# Completing a square for each off-diagonal term: 2 electrons in 3 orbitals of the pentadienyl cation with its C3–C4 bond stretched to 1.60 Å

The pentadienyl cation (C₅H₇⁺, SMILES C=C[CH+]C=C, with its heavy atoms numbered from the left), with its C3–C4 bond stretched from 1.40 to 1.60 Å. Bond lengths in Å: C2–C3 1.40. We keep 2 electrons in 3 localized RHF/6-31G orbitals, and freeze the other 34. Filled in the mean field: 1 = σ(C3–C4). Empty: 2 = σ*(C3–C4), 3 = π*(C2–C3).

H = Σ h_pq E_pq + ½ Σ (pq|rs) (E_pq E_rs − δ_qr E_ps), where E_pq = a†_p↑ a_q↑ + a†_p↓ a_q↓. It is defined by these rounded integrals, in units of 5 millihartree, with h_pq = h_qp and (pq|rs) = (qp|rs) = (rs|pq). Any others are zero.
h11 = −319, h22 = −149, h33 = −182, h12 = −3
(11|11) = 133, (11|22) = 124, (11|33) = 91, (22|22) = 127, (22|33) = 89, (33|33) = 102
(12|12) = 31, (13|13) = 6, (23|23) = 6
(11|12) = 3, (22|12) = −3, (33|12) = 19
(13|23) = 5

Proved bounds are rounded outwards, the gaps between them come from the printed numbers, and a number after “at most” is rounded up. Means, estimates and other approximate numbers below are rounded one at a time, so a list of them can miss its exact total in the last digit, and one that shows as zero may just be small. The bounds and gains that are used to compare choices come from unrounded coefficients, so a proof with rounded ones can differ from them. Choices that are combined are tuned again together, so their gains do not simply add.

The aim is to bound the lowest energy E with one up and one down electron from below, by using the Cauchy–Schwarz inequality to trade every term that moves electrons for terms that only count them.

## A trial state

H is small enough to diagonalize numerically, so we use the ground state and its energy to choose a short trial state, allowing up to nine configurations and 30 determinants in all. For an upper bound, mix these configurations, where |200⟩ means a†_1↑ a†_1↓ acting on the vacuum, and so on:
φ1 = |200⟩
φ2 = |020⟩
φ3 = |002⟩
The determinant |200⟩ has the energy −2·319 + 133 = −505. By the Slater–Condon rules, the lower triangle of ⟨φi|H + 505|φj⟩ is
φ1: 0
φ2: 31, 334
φ3: 6, 6, 243
Take ψ = 100 φ1 − 9 φ2 − 2 φ3. Then ⟨ψ|H + 505|ψ⟩ = −29958 and ⟨ψ|ψ⟩ = 10085, so E ≤ −505 − 29958/10085 ≤ −507.97.

## The terms to pay for

Write a1 = a_1↑ and b1 = a_1↓, x1 = a1†a1 and y1 = b1†b1 for their occupations, x1′ = 1 − x1, and so on. Let D be the part of H that is diagonal in these occupations. The ground state can be taken even or odd under reversing all spins. Then a term and its mirror image have the same mean, so we add their coefficients, and we average over each determinant and its mirror image. Measured from −505, D has the values
|200⟩ 0, |↑0↓⟩ 95, |↑↓0⟩ 161, |002⟩ 243, |0↑↓⟩ 263, |020⟩ 334

The amplitude of a single hop can depend on the other occupations. Wherever the hop can act, we can rewrite it by using x + x′ = 1 and the fixed numbers of electrons: the x add up to 1 and the y add up to 1. We choose the form whose pieces will be cheapest, which usually means factors that are rarely 1 in ψ:
a2†a1: −6 + 6 y1 − 6 y2 + 28 x3 + 38 y3 becomes −12 y2 + 32 y3

The rest of H is then Σ t (X + X†), with these terms.

| term | X | t | 2t ⟨X⟩ in ψ |
| --- | --- | --- | --- |
| 1 | a1†b2†b1a2 | 31 | 0.00 |
| 2 | a1†b3†b1a3 | 6 | 0.00 |
| 3 | a2†b2†b1a1 | 31 | −5.53 |
| 4 | a2†b3†b1a3 | 10 | 0.00 |
| 5 | a2†b3†b2a3 | 6 | 0.00 |
| 6 | a3†b3†b1a1 | 6 | −0.24 |
| 7 | a3†b3†b1a2 | 10 | 0.00 |
| 8 | a3†b3†b2a2 | 6 | 0.02 |
| 9 | y2a2†a1 | −12 | 0.00 |
| 10 | y3a2†a1 | 32 | 0.00 |

## Choosing how to factor each term

If X = ±A†B, and α and β are positive with αβ ≥ t², then
α A†A + β B†B + t (X + X†) = (αA ± tB)†(αA ± tB)/α + (β − t²/α) B†B ≥ 0.
So the term can be traded for −α A†A − β B†B, which is diagonal. In a state where these two have the means p and q, the best ratio is α/β = q/p, and the trade costs 2|t| √(pq). We want the factoring with the smallest pq, among those with at most two fermion operators in each factor. To estimate p and q, use ψ, adding 0.001 to the probability of every determinant, without normalizing again, so that none is free.

Term 3, a2†b2†b1a1:
(b2a2)†(b1a1): ⟨x2y2⟩ ≈ 0.00903 and ⟨x1y1⟩ ≈ 0.99257, which costs about 5.87
−(b1†a2)†(b2†a1): ⟨x2y1′⟩ ≈ 0.01003 and ⟨x1y2′⟩ ≈ 0.99357, which costs about 6.19
(a1†a2)†(b2†b1): ⟨x1′x2⟩ ≈ 0.011 and ⟨y1y2′⟩ ≈ 0.995, which costs about 6.49
(b1†b2)†(a2†a1): ⟨y1′y2⟩ ≈ 0.011 and ⟨x1x2′⟩ ≈ 0.995, which costs about 6.49
−(a1†b2)†(a2†b1): ⟨x1′y2⟩ ≈ 0.01003 and ⟨x2′y1⟩ ≈ 0.99357, which costs about 6.19
(a1†b1†)†(a2†b2†): ⟨x1′y1′⟩ ≈ 0.01243 and ⟨x2′y2′⟩ ≈ 0.99597, which costs about 6.90
Take (b2a2)†(b1a1).

Term 6, a3†b3†b1a1:
(b3a3)†(b1a1): ⟨x3y3⟩ ≈ 0.0014 and ⟨x1y1⟩ ≈ 0.9926, which costs about 0.45
−(b1†a3)†(b3†a1): ⟨x3y1′⟩ ≈ 0.0024 and ⟨x1y3′⟩ ≈ 0.9936, which costs about 0.59
(a1†a3)†(b3†b1): ⟨x1′x3⟩ ≈ 0.0034 and ⟨y1y3′⟩ ≈ 0.9946, which costs about 0.70
(b1†b3)†(a3†a1): ⟨y1′y3⟩ ≈ 0.0034 and ⟨x1x3′⟩ ≈ 0.9946, which costs about 0.70
−(a1†b3)†(a3†b1): ⟨x1′y3⟩ ≈ 0.0024 and ⟨x3′y1⟩ ≈ 0.9936, which costs about 0.59
(a1†b1†)†(a3†b3†): ⟨x1′y1′⟩ ≈ 0.0124 and ⟨x3′y3′⟩ ≈ 1.0036, which costs about 1.34
Take (b3a3)†(b1a1).

Term 7, a3†b3†b1a2:
(b3a3)†(b1a2): ⟨x3y3⟩ ≈ 0.001 and ⟨x2y1⟩ ≈ 0.001, which costs about 0.02
−(b1†a3)†(b3†a2): ⟨x3y1′⟩ ≈ 0.0024 and ⟨x2y3′⟩ ≈ 0.0100, which costs about 0.10
(a2†a3)†(b3†b1): ⟨x2′x3⟩ ≈ 0.0034 and ⟨y1y3′⟩ ≈ 0.9946, which costs about 1.16
(b1†b3)†(a3†a2): ⟨y1′y3⟩ ≈ 0.0034 and ⟨x2x3′⟩ ≈ 0.0110, which costs about 0.12
−(a2†b3)†(a3†b1): ⟨x2′y3⟩ ≈ 0.0024 and ⟨x3′y1⟩ ≈ 0.9936, which costs about 0.98
(a2†b1†)†(a3†b3†): ⟨x2′y1′⟩ ≈ 0.0044 and ⟨x3′y3′⟩ ≈ 1.0036, which costs about 1.33
Take (b3a3)†(b1a2).

Term 9, y2a2†a1:
(b2a2)†(b2a1): ⟨x2y2⟩ ≈ 0.009 and ⟨x1y2⟩ ≈ 0.001, which costs about 0.07
−(a1†b2)†(a2†b2): ⟨x1′y2⟩ ≈ 0.010 and ⟨x2′y2⟩ ≈ 0.002, which costs about 0.11
(y2)†(a2†a1): ⟨y2⟩ ≈ 0.011 and ⟨x1x2′⟩ ≈ 0.995, which costs about 2.51
(a1†a2)†(y2): ⟨x1′x2⟩ ≈ 0.011 and ⟨y2⟩ ≈ 0.011, which costs about 0.26
Take (b2a2)†(b2a1).

Term 10, y3a2†a1:
(b3a2)†(b3a1): ⟨x2y3⟩ ≈ 0.001 and ⟨x1y3⟩ ≈ 0.001, which costs about 0.06
−(a1†b3)†(a2†b3): ⟨x1′y3⟩ ≈ 0.0024 and ⟨x2′y3⟩ ≈ 0.0024, which costs about 0.15
(y3)†(a2†a1): ⟨y3⟩ ≈ 0.0034 and ⟨x1x2′⟩ ≈ 0.9946, which costs about 3.72
(a1†a2)†(y3): ⟨x1′x2⟩ ≈ 0.0110 and ⟨y3⟩ ≈ 0.0034, which costs about 0.39
Take (b3a2)†(b3a1).

## Balancing the squares

Factor the other terms by the same rule. The bound will be the lowest value of what is left of D, so no determinant may be lowered too far. Each proof is tuned with a small margin for rounding and a slight preference for small α and β, which can lower its bound a little. With the ratios that suit ψ, |200⟩ would be left at about −3.2. Shifting the ratios numerically, to make the lowest value as high as possible, gives these.

| term | t | X | α A†A | β B†B | slack in ψ |
| --- | --- | --- | --- | --- | --- |
| 1 | 31 | (b2a1)†(b1a2) | 31 x1y2 | 31 x2y1 | 0.00 |
| 2 | 6 | (b3a1)†(b1a3) | 6 x1y3 | 6 x3y1 | 0.00 |
| 3 | 31 | (b2a2)†(b1a1) | 333 x2y2 | 2.89 x1y1 | 0.01 |
| 4 | 10 | (b3a2)†(b1a3) | 10 x2y3 | 10 x3y1 | 0.00 |
| 5 | 6 | (b3a2)†(b2a3) | 6 x2y3 | 6 x3y2 | 0.00 |
| 6 | 6 | (b3a3)†(b1a1) | 221 x3y3 | 0.17 x1y1 | 0.02 |
| 7 | 10 | (b3a3)†(b1a2) | 3.71 x3y3 | 27 x2y1 | 0.00 |
| 8 | 6 | (b3a3)†(b2a2) | 20.5 x3y3 | 1.76 x2y2 | 0.04 |
| 9 | −12 | (b2a2)†(b2a1) | 1.3 x2y2 | 111 x1y2 | 0.01 |
| 10 | 32 | (b3a2)†(b3a1) | 32 x2y3 | 32 x1y3 | 0.00 |

What is left of D is
|200⟩ −3.06, |↑0↓⟩ 68, |↑↓0⟩ 61, |002⟩ −2.21, |0↑↓⟩ 236, |020⟩ −2.06
Its lowest value gives E ≥ −505 − 3.06 = −508.06. That is at most 0.09 below the upper bound. The slacks in the table account for 0.08, and determinants that are left above the lowest for 0.01.

## Looking for better squares

No ratios can do much better with these squares, because they can't rule out a mixture of determinants with about these probabilities, each including its mirror image, in which the terms lower the energy by as much as the squares allow:
|200⟩ 0.991, |↑↓0⟩ 0.000053, |002⟩ 0.00071, |020⟩ 0.0085
These are rounded, and any under 0.000001 are left out, so they may not add up to exactly 1.

A new square can help only if it rules that mixture out.
- Another factoring can help only if its pq is smaller for the mixture.
- Putting 1 = a†a + aa† between A† and B, for any spin orbital, gives factors with one more fermion operator, which lower fewer determinants.
- A square of two products lets its term lower the energy, whatever its sign in ψ. If the term doesn't really lower the energy, add a third product that cancels the other two on ψ. Its cross terms change other terms' coefficients.

For each term, we scan all the other factorings, and all the ways to insert 1 just once in its present factoring, to find which cost least for the mixture. We also scan the terms' factors for a third product that cancels well. The candidates are the most promising few of each kind, judged by their costs and by the terms' signs in ψ.

With the best unrounded ratios, the squares so far give about −508.03. Here are the candidates that the scan picks, with costs from the unrounded probabilities, and each with the rise from that when all the ratios are balanced again (computed, not proved).
1. Factor some of term 1 as −(b1†a1)†(b2†a2). Its cost for the mixture goes from 0.00 to 0.00. Rise: 0.00.
2. Factor some of term 2 as −(b1†a1)†(b3†a3). Its cost for the mixture goes from 0.00 to 0.00. Rise: 0.00.
3. Square b3a3 + b1a2 − 0.22 b2a2 for term 7. That term's full cost for the mixture is 0.00, and it contributes 0.00 in ψ. Rise: 0.00.
4. Square b3a3 + b2a2 + 0.11 b1a1 for term 8. That term's full cost for the mixture is 0.03, and it contributes 0.02 in ψ. Rise: 0.05.
We add them in turn, largest rise first, and keep up to four that each gain more than 0.03 plus 6% of the gap to the upper bound, both alone and on top of those already kept. If together they close less than 15% of that gap, we keep none.
Take candidate 4, for a bound of about −507.98.

We scan again, and try three candidates, but none raises the bound by as much as 0.01 (computed, not proved).

## The improved proof

With |A|² = A†A, subtract
54.5|b3a3 + b2a2 + 0.11 b1a1|², which takes 54.5 x3y3 + 54.5 x2y2 + 0.65945 x1y1 from D
That leaves t = 25.005 for term 3, t = 0.005 for term 6 and t = −48.5 for term 8.

| term | t | X | α A†A | β B†B | slack in ψ |
| --- | --- | --- | --- | --- | --- |
| 1 | 31 | (b2a1)†(b1a2) | 31 x1y2 | 31 x2y1 | 0.00 |
| 2 | 6 | (b3a1)†(b1a3) | 6 x1y3 | 6 x3y1 | 0.00 |
| 3 | 25.005 | (b2a2)†(b1a1) | 267 x2y2 | 2.35 x1y1 | 0.01 |
| 4 | 10 | (b3a2)†(b1a3) | 10 x2y3 | 10 x3y1 | 0.00 |
| 5 | 6 | (b3a2)†(b2a3) | 6 x2y3 | 6 x3y2 | 0.00 |
| 6 | 0.005 | (b3a3)†(b1a1) | 0.2 x3y3 | 0.01 x1y1 | 0.01 |
| 7 | 10 | (b3a3)†(b1a2) | 4.14 x3y3 | 24.2 x2y1 | 0.00 |
| 8 | −48.5 | (b3a3)†(b2a2) | 186 x3y3 | 12.65 x2y2 | 0.00 |
| 9 | −12 | (b2a2)†(b2a1) | 1.3 x2y2 | 111 x1y2 | 0.01 |
| 10 | 32 | (b3a2)†(b3a1) | 32 x2y3 | 32 x1y3 | 0.00 |

What is left of D is
|200⟩ −3.01945, |↑0↓⟩ 68, |↑↓0⟩ 62.4, |002⟩ −1.84, |0↑↓⟩ 236, |020⟩ −1.45
Its lowest value gives E ≥ −505 − 3.01945 = −508.01945. That is at most 0.05 below the upper bound. The slacks in the table account for 0.03, the squares of three products for 0.00, and determinants that are left above the lowest for 0.01. Rounding accounts for the remaining 0.01.

## Result

So, rounding outwards, −508.02 ≤ E ≤ −507.97 is proved for this Hamiltonian. The window is 0.05 wide (about 0.25 millihartree), against the 2.97 by which the upper bound lies below the lowest determinant. Diagonalizing in floating point gives E ≈ −507.97, which isn't part of the proof.

# The same method for 2 electrons in 3 orbitals of the pentadienyl cation with its C3–C4 bond stretched to 2.10 Å

The pentadienyl cation (C₅H₇⁺, SMILES C=C[CH+]C=C, with its heavy atoms numbered from the left), with its C3–C4 bond stretched from 1.40 to 2.10 Å. Bond lengths in Å: C2–C3 1.40. We keep 2 electrons in 3 localized RHF/6-31G orbitals, and freeze the other 34. Filled in the mean field: 1 = σ(C3–C4). Empty: 2 = σ*(C3–C4), 3 = π*(C2–C3).

H = Σ h_pq E_pq + ½ Σ (pq|rs) (E_pq E_rs − δ_qr E_ps), where E_pq = a†_p↑ a_q↑ + a†_p↓ a_q↓. It is defined by these rounded integrals, in units of 5 millihartree, with h_pq = h_qp and (pq|rs) = (qp|rs) = (rs|pq). Any others are zero.
h11 = −256, h22 = −159, h33 = −174, h12 = −11
(11|11) = 110, (11|22) = 101, (11|33) = 85, (22|22) = 112, (22|33) = 73, (33|33) = 107
(12|12) = 29, (13|13) = 7, (23|23) = 4
(11|12) = 11, (22|12) = −8, (33|12) = 24
(13|23) = 5

The aim is to bound the lowest energy E with one up and one down electron from below, by using the Cauchy–Schwarz inequality to trade every term that moves electrons for terms that only count them.

## A trial state

H is small enough to diagonalize numerically, so we use the ground state and its energy to choose a short trial state, allowing up to nine configurations and 30 determinants in all. For an upper bound, mix these configurations, where |↑↓0⟩ means a†_1↑ a†_2↓ acting on the vacuum, and so on:
φ1 = |200⟩
φ2 = |020⟩
φ3 = |002⟩
φ4 = |↑↓0⟩ − |↓↑0⟩
The determinant |200⟩ has the energy −2·256 + 110 = −402. By the Slater–Condon rules, the lower triangle of ⟨φi|H + 402|φj⟩ is
φ1: 0
φ2: 29, 196
φ3: 7, 4, 161
φ4: 0, −38, 10, 234
Take ψ = 50 φ1 − 7 φ2 − 2 φ3 − φ4. Then ⟨ψ|H + 402|ψ⟩ = −11598 and ⟨ψ|ψ⟩ = 2555, so E ≤ −402 − 11598/2555 ≤ −406.53.

## The terms to pay for

The ground state can be taken even or odd under reversing all spins. Then a term and its mirror image have the same mean, so we add their coefficients, and we average over each determinant and its mirror image. Measured from −402, D has the values
|200⟩ 0, |↑0↓⟩ 57, |↑↓0⟩ 88, |0↑↓⟩ 142, |002⟩ 161, |020⟩ 196

The amplitude of a single hop can depend on the other occupations. Wherever the hop can act, we can rewrite it by using x + x′ = 1 and the fixed numbers of electrons: the x add up to 1 and the y add up to 1. We choose the form whose pieces will be cheapest, which usually means factors that are rarely 1 in ψ:
a2†a1: −22 + 22 y1 − 16 y2 + 38 x3 + 48 y3 becomes −38 y2 + 26 y3

The rest of H is then Σ t (X + X†), with these terms.

| term | X | t | 2t ⟨X⟩ in ψ |
| --- | --- | --- | --- |
| 1 | a1†b2†b1a2 | 29 | 0.02 |
| 2 | a1†b3†b1a3 | 7 | 0.00 |
| 3 | a2†b2†b1a1 | 29 | −7.95 |
| 4 | a2†b3†b1a3 | 10 | 0.00 |
| 5 | a2†b3†b2a3 | 4 | 0.00 |
| 6 | a3†b3†b1a1 | 7 | −0.55 |
| 7 | a3†b3†b1a2 | 10 | 0.02 |
| 8 | a3†b3†b2a2 | 4 | 0.04 |
| 9 | y2a2†a1 | −38 | −0.21 |
| 10 | y3a2†a1 | 26 | 0.00 |

## Choosing how to factor each term

Term 3, a2†b2†b1a1:
(b2a2)†(b1a1): ⟨x2y2⟩ ≈ 0.02018 and ⟨x1y1⟩ ≈ 0.97947, which costs about 8.15
−(b1†a2)†(b2†a1): ⟨x2y1′⟩ ≈ 0.0212 and ⟨x1y2′⟩ ≈ 0.9805, which costs about 8.36
(a1†a2)†(b2†b1): ⟨x1′x2⟩ ≈ 0.02257 and ⟨y1y2′⟩ ≈ 0.98186, which costs about 8.63
(b1†b2)†(a2†a1): ⟨y1′y2⟩ ≈ 0.02257 and ⟨x1x2′⟩ ≈ 0.98186, which costs about 8.63
−(a1†b2)†(a2†b1): ⟨x1′y2⟩ ≈ 0.0212 and ⟨x2′y1⟩ ≈ 0.9805, which costs about 8.36
(a1†b1†)†(a2†b2†): ⟨x1′y1′⟩ ≈ 0.02474 and ⟨x2′y2′⟩ ≈ 0.98404, which costs about 9.05
Take (b2a2)†(b1a1).

Term 7, a3†b3†b1a2:
(b3a3)†(b1a2): ⟨x3y3⟩ ≈ 0.0026 and ⟨x2y1⟩ ≈ 0.0014, which costs about 0.04
−(b1†a3)†(b3†a2): ⟨x3y1′⟩ ≈ 0.0036 and ⟨x2y3′⟩ ≈ 0.0216, which costs about 0.18
(a2†a3)†(b3†b1): ⟨x2′x3⟩ ≈ 0.0046 and ⟨y1y3′⟩ ≈ 0.9819, which costs about 1.34
(b1†b3)†(a3†a2): ⟨y1′y3⟩ ≈ 0.0046 and ⟨x2x3′⟩ ≈ 0.0226, which costs about 0.20
−(a2†b3)†(a3†b1): ⟨x2′y3⟩ ≈ 0.00357 and ⟨x3′y1⟩ ≈ 0.98086, which costs about 1.18
(a2†b1†)†(a3†b3†): ⟨x2′y1′⟩ ≈ 0.006 and ⟨x3′y3′⟩ ≈ 1.002, which costs about 1.55
Take (b3a3)†(b1a2).

Term 9, y2a2†a1:
(b2a2)†(b2a1): ⟨x2y2⟩ ≈ 0.0202 and ⟨x1y2⟩ ≈ 0.0014, which costs about 0.40
−(a1†b2)†(a2†b2): ⟨x1′y2⟩ ≈ 0.0212 and ⟨x2′y2⟩ ≈ 0.0024, which costs about 0.54
(y2)†(a2†a1): ⟨y2⟩ ≈ 0.02257 and ⟨x1x2′⟩ ≈ 0.98186, which costs about 11.31
(a1†a2)†(y2): ⟨x1′x2⟩ ≈ 0.0226 and ⟨y2⟩ ≈ 0.0226, which costs about 1.72
Take (b2a2)†(b2a1).

Term 10, y3a2†a1:
(b3a2)†(b3a1): ⟨x2y3⟩ ≈ 0.001 and ⟨x1y3⟩ ≈ 0.001, which costs about 0.05
−(a1†b3)†(a2†b3): ⟨x1′y3⟩ ≈ 0.0036 and ⟨x2′y3⟩ ≈ 0.0036, which costs about 0.19
(y3)†(a2†a1): ⟨y3⟩ ≈ 0.00457 and ⟨x1x2′⟩ ≈ 0.98186, which costs about 3.48
(a1†a2)†(y3): ⟨x1′x2⟩ ≈ 0.0226 and ⟨y3⟩ ≈ 0.0046, which costs about 0.53
Take (b3a2)†(b3a1).

## Balancing the squares

Factor the other terms by the same rule. With the ratios that suit ψ, |↑↓0⟩ would be left at about −20.1. Shifting the ratios numerically, to make the lowest value as high as possible, gives these.

| term | t | X | α A†A | β B†B | slack in ψ |
| --- | --- | --- | --- | --- | --- |
| 1 | 29 | (b2a1)†(b1a2) | 29 x1y2 | 29 x2y1 | 0.05 |
| 2 | 7 | (b3a1)†(b1a3) | 7 x1y3 | 7 x3y1 | 0.00 |
| 3 | 29 | (b2a2)†(b1a1) | 186 x2y2 | 4.53 x1y1 | 0.05 |
| 4 | 10 | (b3a2)†(b1a3) | 10 x2y3 | 10 x3y1 | 0.00 |
| 5 | 4 | (b3a2)†(b2a3) | 4 x2y3 | 4 x3y2 | 0.00 |
| 6 | 7 | (b3a3)†(b1a1) | 142 x3y3 | 0.35 x1y1 | 0.02 |
| 7 | 10 | (b3a3)†(b1a2) | 10.2 x3y3 | 9.81 x2y1 | 0.04 |
| 8 | 4 | (b3a3)†(b2a2) | 12 x3y3 | 1.34 x2y2 | 0.09 |
| 9 | −38 | (b2a2)†(b2a1) | 12.35 x2y2 | 117 x1y2 | 0.07 |
| 10 | 26 | (b3a2)†(b3a1) | 26 x2y3 | 26 x1y3 | 0.00 |

What is left of D is
|200⟩ −4.88, |↑0↓⟩ 32, |↑↓0⟩ −4.405, |0↑↓⟩ 120, |002⟩ −3.2, |020⟩ −3.69
Its lowest value gives E ≥ −402 − 4.88 = −406.88. That is at most 0.35 below the upper bound. The slacks in the table account for 0.32, and determinants that are left above the lowest for 0.03.

## Looking for better squares

No ratios can do much better with these squares, because they can't rule out a mixture of determinants with about these probabilities, each including its mirror image, in which the terms lower the energy by as much as the squares allow:
|200⟩ 0.970, |↑↓0⟩ 0.0048, |002⟩ 0.0023, |020⟩ 0.023
These are rounded, and any under 0.000001 are left out, so they may not add up to exactly 1.

With the best unrounded ratios, the squares so far give about −406.83. Here are the candidates that the scan picks, with costs from the unrounded probabilities, and each with the rise from that when all the ratios are balanced again (computed, not proved).
1. Factor some of term 1 as −(b1†a1)†(b2†a2). Its cost for the mixture goes from 0.14 to 0.14. Rise: 0.00.
2. Square b2a1 + b1a2 − 0.29 b2a2 for term 1. That term's full cost for the mixture is 0.14, and it contributes 0.02 in ψ. Rise: 0.14.
3. Factor some of term 2 as −(b1†a1)†(b3†a3). Its cost for the mixture goes from 0.00 to 0.00. Rise: 0.00.
4. Square b3a3 + b1a2 − 0.43 b2a2 for term 7. That term's full cost for the mixture is 0.05, and it contributes 0.02 in ψ. Rise: 0.00.
5. Square b3a3 + b2a2 + 0.18 b1a1 for term 8. That term's full cost for the mixture is 0.06, and it contributes 0.04 in ψ. Rise: 0.10.
Take candidates 2 and 5, for a bound of about −406.59.

What can't be ruled out now is a mixture of determinants with about these probabilities, each including its mirror image, in which the terms lower the energy by as much as the squares allow:
|200⟩ 0.975, |↑↓0⟩ 0.0015, |002⟩ 0.0016, |020⟩ 0.022
These are rounded, and any under 0.000001 are left out, so they may not add up to exactly 1.

With the best unrounded ratios, the squares so far give about −406.59. Here are the candidates that the scan picks, with costs from the unrounded probabilities, and each with the rise from that when all the ratios are balanced again (computed, not proved).
1. Factor some of term 1 as −(b1†a1)†(b2†a2). Its cost for the mixture goes from 0.04 to 0.04. Rise: 0.00.
2. Factor some of term 2 as −(b1†a1)†(b3†a3). Its cost for the mixture goes from 0.00 to 0.00. Rise: 0.00.
3. Square b3a3 + b1a2 − 0.43 b2a2 for term 7. That term's full cost for the mixture is 0.02, and it contributes 0.02 in ψ. Rise: 0.04.
Take candidate 3, for a bound of about −406.55.

We allow only two rounds, so we stop here.

## The improved proof

With |A|² = A†A, subtract
29.5|b2a1 + b1a2 − 0.29 b2a2|², which takes 29.5 x1y2 + 29.5 x2y1 + 2.48095 x2y2 from D
38.9|b3a3 + b2a2 + 0.18 b1a1|², which takes 38.9 x3y3 + 38.9 x2y2 + 1.26036 x1y1 from D
48.6|b3a3 + b1a2 − 0.43 b2a2|², which takes 48.6 x3y3 + 48.6 x2y1 + 8.98614 x2y2 from D
That leaves t = −0.5 for term 1, t = 21.998 for term 3, t = −0.002 for term 6, t = −38.6 for term 7, t = −14.002 for term 8 and t = 0.008 for term 9.

| term | t | X | α A†A | β B†B | slack in ψ |
| --- | --- | --- | --- | --- | --- |
| 1 | −0.5 | (b2a1)†(b1a2) | 0.5 x1y2 | 0.5 x2y1 | 0.00 |
| 2 | 7 | (b3a1)†(b1a3) | 7 x1y3 | 7 x3y1 | 0.00 |
| 3 | 21.998 | (b2a2)†(b1a1) | 146 x2y2 | 3.32 x1y1 | 0.02 |
| 4 | 10 | (b3a2)†(b1a3) | 10 x2y3 | 10 x3y1 | 0.00 |
| 5 | 4 | (b3a2)†(b2a3) | 4 x2y3 | 4 x3y2 | 0.00 |
| 6 | −0.002 | (b3a3)†(b1a1) | 0.05 x3y3 | 0.01 x1y1 | 0.01 |
| 7 | −38.6 | (b3a3)†(b1a2) | 19.64 x3y3 | 75.9 x2y1 | 0.00 |
| 8 | −14.002 | (b3a3)†(b2a2) | 57.9 x3y3 | 3.39 x2y2 | 0.00 |
| 9 | 0.008 | (b2a2)†(b2a1) | 0.01 x2y2 | 0.06 x1y2 | 0.00 |
| 10 | 26 | (b3a2)†(b3a1) | 26 x2y3 | 26 x1y3 | 0.00 |

What is left of D is
|200⟩ −4.59036, |↑0↓⟩ 32, |↑↓0⟩ −4.28, |0↑↓⟩ 120, |002⟩ −4.09, |020⟩ −3.76709
Its lowest value gives E ≥ −402 − 4.59036 = −406.59036. That is at most 0.07 below the upper bound. The slacks in the table account for 0.03, the squares of three products for 0.00, and determinants that are left above the lowest for 0.02. Rounding accounts for the remaining 0.02.

## Result

So, rounding outwards, −406.60 ≤ E ≤ −406.53 is proved for this Hamiltonian. The window is 0.07 wide (about 0.35 millihartree), against the 4.53 by which the upper bound lies below the lowest determinant. Diagonalizing in floating point gives E ≈ −406.55, which isn't part of the proof.

# The same method for 2 electrons in 3 orbitals of the pentadienyl cation with its C3–C4 bond stretched to 2.95 Å

The pentadienyl cation (C₅H₇⁺, SMILES C=C[CH+]C=C, with its heavy atoms numbered from the left), with its C3–C4 bond stretched from 1.40 to 2.95 Å. Bond lengths in Å: C2–C3 1.40. We keep 2 electrons in 3 localized RHF/6-31G orbitals, and freeze the other 34. Filled in the mean field: 1 = σ(C3–C4). Empty: 2 = σ*(C3–C4), 3 = π*(C2–C3).

H = Σ h_pq E_pq + ½ Σ (pq|rs) (E_pq E_rs − δ_qr E_ps), where E_pq = a†_p↑ a_q↑ + a†_p↓ a_q↓. It is defined by these rounded integrals, in units of 5 millihartree, with h_pq = h_qp and (pq|rs) = (qp|rs) = (rs|pq). Any others are zero.
h11 = −225, h22 = −134, h33 = −170, h12 = −20
(11|11) = 105, (11|22) = 70, (11|33) = 89, (22|22) = 106, (22|33) = 50, (33|33) = 110
(12|12) = 20, (13|13) = 9, (23|23) = 2
(11|12) = 20, (22|12) = −16, (33|12) = 24
(13|23) = 4

The aim is to bound the lowest energy E with one up and one down electron from below, by using the Cauchy–Schwarz inequality to trade every term that moves electrons for terms that only count them.

## A trial state

H is small enough to diagonalize numerically, so we use the ground state and its energy to choose a short trial state, allowing up to nine configurations and 30 determinants in all. For an upper bound, mix these configurations, where |↑↓0⟩ means a†_1↑ a†_2↓ acting on the vacuum, and so on:
φ1 = |200⟩
φ2 = |020⟩
φ3 = |002⟩
φ4 = |↑↓0⟩ − |↓↑0⟩
The determinant |200⟩ has the energy −2·225 + 105 = −345. By the Slater–Condon rules, the lower triangle of ⟨φi|H + 345|φj⟩ is
φ1: 0
φ2: 20, 183
φ3: 9, 2, 115
φ4: 0, −72, 8, 152
Take ψ = 100 φ1 − 13 φ2 − 7 φ3 − 5 φ4. Then ⟨ψ|H + 345|ψ⟩ = −32674 and ⟨ψ|ψ⟩ = 10268, so E ≤ −345 − 32674/10268 ≤ −348.18.

## The terms to pay for

The ground state can be taken even or odd under reversing all spins. Then a term and its mirror image have the same mean, so we add their coefficients, and we average over each determinant and its mirror image. Measured from −345, D has the values
|200⟩ 0, |↑0↓⟩ 39, |↑↓0⟩ 56, |0↑↓⟩ 91, |002⟩ 115, |020⟩ 183

The amplitude of a single hop can depend on the other occupations. Wherever the hop can act, we can rewrite it by using x + x′ = 1 and the fixed numbers of electrons: the x add up to 1 and the y add up to 1. We choose the form whose pieces will be cheapest, which usually means factors that are rarely 1 in ψ:
a2†a1: −40 + 40 y1 − 32 y2 + 40 x3 + 48 y3 becomes −72 y2 + 8 y3

The rest of H is then Σ t (X + X†), with these terms.

| term | X | t | 2t ⟨X⟩ in ψ |
| --- | --- | --- | --- |
| 1 | a1†b2†b1a2 | 20 | 0.10 |
| 2 | a1†b3†b1a3 | 9 | 0.00 |
| 3 | a2†b2†b1a1 | 20 | −5.06 |
| 4 | a2†b3†b1a3 | 8 | 0.00 |
| 5 | a2†b3†b2a3 | 2 | 0.00 |
| 6 | a3†b3†b1a1 | 9 | −1.23 |
| 7 | a3†b3†b1a2 | 8 | 0.05 |
| 8 | a3†b3†b2a2 | 2 | 0.04 |
| 9 | y2a2†a1 | −72 | −0.91 |
| 10 | y3a2†a1 | 8 | 0.00 |

## Choosing how to factor each term

Term 3, a2†b2†b1a1:
(b2a2)†(b1a1): ⟨x2y2⟩ ≈ 0.0175 and ⟨x1y1⟩ ≈ 0.9749, which costs about 5.22
−(b1†a2)†(b2†a1): ⟨x2y1′⟩ ≈ 0.0185 and ⟨x1y2′⟩ ≈ 0.9759, which costs about 5.37
(a1†a2)†(b2†b1): ⟨x1′x2⟩ ≈ 0.0219 and ⟨y1y2′⟩ ≈ 0.9793, which costs about 5.86
(b1†b2)†(a2†a1): ⟨y1′y2⟩ ≈ 0.0219 and ⟨x1x2′⟩ ≈ 0.9793, which costs about 5.86
−(a1†b2)†(a2†b1): ⟨x1′y2⟩ ≈ 0.0185 and ⟨x2′y1⟩ ≈ 0.9759, which costs about 5.37
(a1†b1†)†(a2†b2†): ⟨x1′y1′⟩ ≈ 0.02523 and ⟨x2′y2′⟩ ≈ 0.98267, which costs about 6.30
Take (b2a2)†(b1a1).

Term 7, a3†b3†b1a2:
(b3a3)†(b1a2): ⟨x3y3⟩ ≈ 0.006 and ⟨x2y1⟩ ≈ 0.003, which costs about 0.07
−(b1†a3)†(b3†a2): ⟨x3y1′⟩ ≈ 0.007 and ⟨x2y3′⟩ ≈ 0.021, which costs about 0.19
(a2†a3)†(b3†b1): ⟨x2′x3⟩ ≈ 0.0078 and ⟨y1y3′⟩ ≈ 0.9793, which costs about 1.40
(b1†b3)†(a3†a2): ⟨y1′y3⟩ ≈ 0.008 and ⟨x2x3′⟩ ≈ 0.022, which costs about 0.21
−(a2†b3)†(a3†b1): ⟨x2′y3⟩ ≈ 0.0068 and ⟨x3′y1⟩ ≈ 0.9783, which costs about 1.30
(a2†b1†)†(a3†b3†): ⟨x2′y1′⟩ ≈ 0.0112 and ⟨x3′y3′⟩ ≈ 0.9992, which costs about 1.69
Take (b3a3)†(b1a2).

Term 9, y2a2†a1:
(b2a2)†(b2a1): ⟨x2y2⟩ ≈ 0.017459 and ⟨x1y2⟩ ≈ 0.003435, which costs about 1.12
−(a1†b2)†(a2†b2): ⟨x1′y2⟩ ≈ 0.0185 and ⟨x2′y2⟩ ≈ 0.0044, which costs about 1.30
(y2)†(a2†a1): ⟨y2⟩ ≈ 0.0219 and ⟨x1x2′⟩ ≈ 0.9793, which costs about 21.09
(a1†a2)†(y2): ⟨x1′x2⟩ ≈ 0.0219 and ⟨y2⟩ ≈ 0.0219, which costs about 3.15
Take (b2a2)†(b2a1).

Term 10, y3a2†a1:
(b3a2)†(b3a1): ⟨x2y3⟩ ≈ 0.001 and ⟨x1y3⟩ ≈ 0.001, which costs about 0.02
−(a1†b3)†(a2†b3): ⟨x1′y3⟩ ≈ 0.007 and ⟨x2′y3⟩ ≈ 0.007, which costs about 0.11
(y3)†(a2†a1): ⟨y3⟩ ≈ 0.0078 and ⟨x1x2′⟩ ≈ 0.9793, which costs about 1.40
(a1†a2)†(y3): ⟨x1′x2⟩ ≈ 0.022 and ⟨y3⟩ ≈ 0.008, which costs about 0.21
Take (b3a2)†(b3a1).

## Balancing the squares

Factor the other terms by the same rule. With the ratios that suit ψ, |↑↓0⟩ would be left at about −50.3. Shifting the ratios numerically, to make the lowest value as high as possible, gives these.

| term | t | X | α A†A | β B†B | slack in ψ |
| --- | --- | --- | --- | --- | --- |
| 1 | 20 | (b2a1)†(b1a2) | 20 x1y2 | 20 x2y1 | 0.19 |
| 2 | 9 | (b3a1)†(b1a3) | 9 x1y3 | 9 x3y1 | 0.00 |
| 3 | 20 | (b2a2)†(b1a1) | 117 x2y2 | 3.42 x1y1 | 0.19 |
| 4 | 8 | (b3a2)†(b1a3) | 8 x2y3 | 8 x3y1 | 0.00 |
| 5 | 2 | (b3a2)†(b2a3) | 2 x2y3 | 2 x3y2 | 0.00 |
| 6 | 9 | (b3a3)†(b1a1) | 100 x3y3 | 0.81 x1y1 | 0.04 |
| 7 | 8 | (b3a3)†(b1a2) | 14.5 x3y3 | 4.42 x2y1 | 0.13 |
| 8 | 2 | (b3a3)†(b2a2) | 3.8 x3y3 | 1.06 x2y2 | 0.07 |
| 9 | −72 | (b2a2)†(b2a1) | 68.58 x2y2 | 75.6 x1y2 | 0.40 |
| 10 | 8 | (b3a2)†(b3a1) | 8 x2y3 | 8 x1y3 | 0.00 |

What is left of D is
|200⟩ −4.23, |↑0↓⟩ 22, |↑↓0⟩ −4.01, |0↑↓⟩ 81, |002⟩ −3.3, |020⟩ −3.64
Its lowest value gives E ≥ −345 − 4.23 = −349.23. That is at most 1.05 below the upper bound. The slacks in the table account for 1.02, and determinants that are left above the lowest for 0.02. Rounding accounts for the remaining 0.01.

## Looking for better squares

No ratios can do much better with these squares, because they can't rule out a mixture of determinants with about these probabilities, each including its mirror image, in which the terms lower the energy by as much as the squares allow:
|200⟩ 0.919, |↑↓0⟩ 0.048, |002⟩ 0.0073, |020⟩ 0.026
These are rounded, and any under 0.000001 are left out, so they may not add up to exactly 1.

With the best unrounded ratios, the squares so far give about −349.20. Here are the candidates that the scan picks, with costs from the unrounded probabilities, and each with the rise from that when all the ratios are balanced again (computed, not proved).
1. Factor some of term 1 as −(b1†a1)†(b2†a2). Its cost for the mixture goes from 0.95 to 0.95. Rise: 0.00.
2. Square b2a1 + b1a2 − 0.77 b2a2 for term 1. That term's full cost for the mixture is 0.95, and it contributes 0.10 in ψ. Rise: 0.77.
3. Factor some of term 2 as −(b1†a1)†(b3†a3). Its cost for the mixture goes from 0.00 to 0.00. Rise: 0.00.
4. Square b3a3 + b1a2 − 2.4 b2a1 for term 7. That term's full cost for the mixture is 0.21, and it contributes 0.05 in ψ. Rise: 0.00.
5. Square b2a2 − b2a1 − 1.6 b1a2 for term 9. That term's full cost for the mixture is 3.61, and it contributes −0.91 in ψ. Rise: 0.76.
Take candidate 2, for a bound of about −348.43.

What can't be ruled out now is a mixture of determinants with about these probabilities, each including its mirror image, in which the terms lower the energy by as much as the squares allow:
|200⟩ 0.964, |↑↓0⟩ 0.012, |002⟩ 0.0067, |020⟩ 0.017
These are rounded, and any under 0.000001 are left out, so they may not add up to exactly 1.

With the best unrounded ratios, the squares so far give about −348.43. Here are the candidates that the scan picks, with costs from the unrounded probabilities, and each with the rise from that when all the ratios are balanced again (computed, not proved).
1. Factor some of term 1 as −(b1†a1)†(b2†a2). Its cost for the mixture goes from 0.24 to 0.24. Rise: 0.00.
2. Factor some of term 2 as −(b1†a1)†(b3†a3). Its cost for the mixture goes from 0.00 to 0.00. Rise: 0.00.
3. Square b3a3 + b1a2 − 2.4 b2a1 for term 7. That term's full cost for the mixture is 0.10, and it contributes 0.05 in ψ. Rise: 0.00.
4. Square b3a3 + b2a2 + 0.2 b1a1 for term 8. That term's full cost for the mixture is 0.04, and it contributes 0.04 in ψ. Rise: 0.08.
5. Square b2a2 − b2a1 − 1.6 b1a2 for term 9. That term's full cost for the mixture is 1.46, and it contributes −0.91 in ψ. Rise: 0.00.
Take candidate 4, for a bound of about −348.35.

We allow only two rounds, so we stop here.

## The improved proof

With |A|² = A†A, subtract
20|b2a1 + b1a2 − 0.77 b2a2|², which takes 20 x1y2 + 20 x2y1 + 11.858 x2y2 from D
12.5|b3a3 + b2a2 + 0.2 b1a1|², which takes 12.5 x3y3 + 12.5 x2y2 + 0.5 x1y1 from D
That leaves t = 0 for term 1, t = 17.5 for term 3, t = 6.5 for term 6, t = −10.5 for term 8 and t = −41.2 for term 9.

| term | t | X | α A†A | β B†B | slack in ψ |
| --- | --- | --- | --- | --- | --- |
| 2 | 9 | (b3a1)†(b1a3) | 9 x1y3 | 9 x3y1 | 0.00 |
| 3 | 17.5 | (b2a2)†(b1a1) | 130 x2y2 | 2.36 x1y1 | 0.01 |
| 4 | 8 | (b3a2)†(b1a3) | 8 x2y3 | 8 x3y1 | 0.00 |
| 5 | 2 | (b3a2)†(b2a3) | 2 x2y3 | 2 x3y2 | 0.00 |
| 6 | 6.5 | (b3a3)†(b1a1) | 80 x3y3 | 0.53 x1y1 | 0.01 |
| 7 | 8 | (b3a3)†(b1a2) | 7.78 x3y3 | 8.23 x2y1 | 0.11 |
| 8 | −10.5 | (b3a3)†(b2a2) | 17.3 x3y3 | 6.38 x2y2 | 0.00 |
| 9 | −41.2 | (b2a2)†(b2a1) | 24.22 x2y2 | 70.1 x1y2 | 0.05 |
| 10 | 8 | (b3a2)†(b3a1) | 8 x2y3 | 8 x1y3 | 0.00 |

What is left of D is
|200⟩ −3.39, |↑0↓⟩ 22, |↑↓0⟩ −3.165, |0↑↓⟩ 81, |002⟩ −2.58, |020⟩ −1.958
Its lowest value gives E ≥ −345 − 3.39 = −348.39. That is at most 0.21 below the upper bound. The slacks in the table account for 0.18, the squares of three products for 0.00, and determinants that are left above the lowest for 0.03.

## Result

So −348.39 ≤ E ≤ −348.18 is proved for this Hamiltonian. The window is 0.21 wide (about 1.1 millihartree), against the 3.18 by which the upper bound lies below the lowest determinant. Diagonalizing in floating point gives E ≈ −348.19, which isn't part of the proof.